Ranking 4 shapes of H₇⁶⁺

Shape I: Sites 1–7 are fixed in the xy plane at (0,1), (0,2), (1,2), (2,0), (2,1), (2,2) and (3,2), in units of 1.1.
Shape II: Sites 1–7 are fixed in the xy plane at (0,0), (1,0), (1,1), (2,1), (3,0), (3,1) and (4,0), in units of 1.1.
Shape III: Sites 1–7 are fixed in the xy plane at (0,0), (0,1), (1,0), (1,1), (2,1), (3,0) and (3,1), in units of 1.1.
Shape IV: Sites 1–7 are fixed in the xy plane at (0,0), (1,0), (2,0), (2,1), (3,1), (4,1) and (5,1), in units of 1.1.
Each site holds a proton. An electron in ℝ³ has H = −½Δ − Σ Zᵢ/rᵢ in atomic units, Zᵢ being the 7 charges and rᵢ its distances to them. How do I, II, III and IV rank by the ground energy E, and by E + U with the nuclear repulsion U?

Bounds are rounded outwards (lower ones down, upper ones up). Differences and the percentage come from the printed bounds.

First, each one's point group, its repulsion, and the upper bound from an atomic orbital exp(−Zᵢrᵢ) on the best site:
I (Cs): U = 6/1.1 + 3/√2.42 + 4/2.2 + 5/√6.05 + 1/√9.68 + 1/3.3 + 1/√12.1 is in [12.1459, 12.1460]. Site 3 feels the potential 2/1.1 + 2/1.56 + 1/2.2 + 1/2.46 ≈ 3.96, and gives E ≤ −3.86.
II (C₂v): U = 6/1.1 + 4/√2.42 + 2/2.2 + 4/√6.05 + 2/3.3 + 2/√12.1 + 1/4.4 is in [11.9694, 11.9695]. Site 4 feels the potential 2/1.1 + 2/1.56 + 2/2.46 ≈ 3.91, and gives E ≤ −3.82.
III (Cs): U = 7/1.1 + 4/√2.42 + 3/2.2 + 3/√6.05 + 2/3.3 + 2/√12.1 is in [12.6992, 12.6993]. Site 4 feels the potential 3/1.1 + 1/1.56 + 1/2.2 + 1/2.46 ≈ 4.23, and gives E ≤ −3.99.
IV (Cs): U = 6/1.1 + 2/√2.42 + 3/2.2 + 3/√6.05 + 1/3.3 + 3/√12.1 + 2/√20.57 + 1/√31.46 is in [11.1082, 11.1083]. Site 4 feels the potential 2/1.1 + 1/1.56 + 1/2.2 + 1/2.46 + 1/3.3 ≈ 3.62, and gives E ≤ −3.59.

By Lieb's monotonicity theorem, E can't fall if none of the 21 distances shrinks.
E(III) ≤ E(IV): sending III's sites 1–7 to IV's 2, 1, 3, 4, 5, 7, 6 stretches R₁₆ from 3.3 to 4.54, R₂₃ from 1.56 to 2.2, R₂₄ from 1.1 to 2.46, R₂₅ from 2.2 to 3.48, R₂₆ from 3.48 to 5.61, R₂₇ from 3.3 to 4.54 and 3 more.

Write E = −k²/2. Relative to −½Δ + k²/2, each k/rᵢ has the eigenvalue 1/n on the nth shell of Sturmians (hydrogen orbitals with exponent k) about its site. Raising these to 1/(N+1) past shell N can only strengthen the attraction, and dropping them only weaken it, so finite matrices enclose E (Birman–Schwinger). The table has these enclosures, and how many of the 6 pairs they order.
N | I | II | III | IV | by E | by E+U | time
2 | [−5.42, −2.99] | [−5.41, −2.92] | [−5.56, −3.18] | [−5.36, −2.74] | 0 | 0 | 0.2 s
4 | [−4.64, −4.27] | [−4.55, −4.05] | [−4.79, −4.35] | [−4.39, −3.72] | 0 | 4 | 0.2 s
6 | [−4.589, −4.535] | [−4.458, −4.363] | [−4.720, −4.649] | [−4.26, −4.10] | 6 | 5 | 0.6 s
9 | [−4.579, −4.566] | [−4.443, −4.426] | [−4.708, −4.694] | [−4.236, −4.210] | 6 | 6 | 4.4 s

With the best bounds above, the differences in E are I − III in [0.115, 0.142], II − I in [0.123, 0.153] and IV − II in [0.190, 0.233]. So III < I < II < IV. The widest enclosure is 5.7% of the least difference between III and IV, 0.458. The differences in E + U are II − IV in [0.628, 0.672], I − II in [0.023, 0.054] and III − I in [0.411, 0.439]. So IV < II < I < III.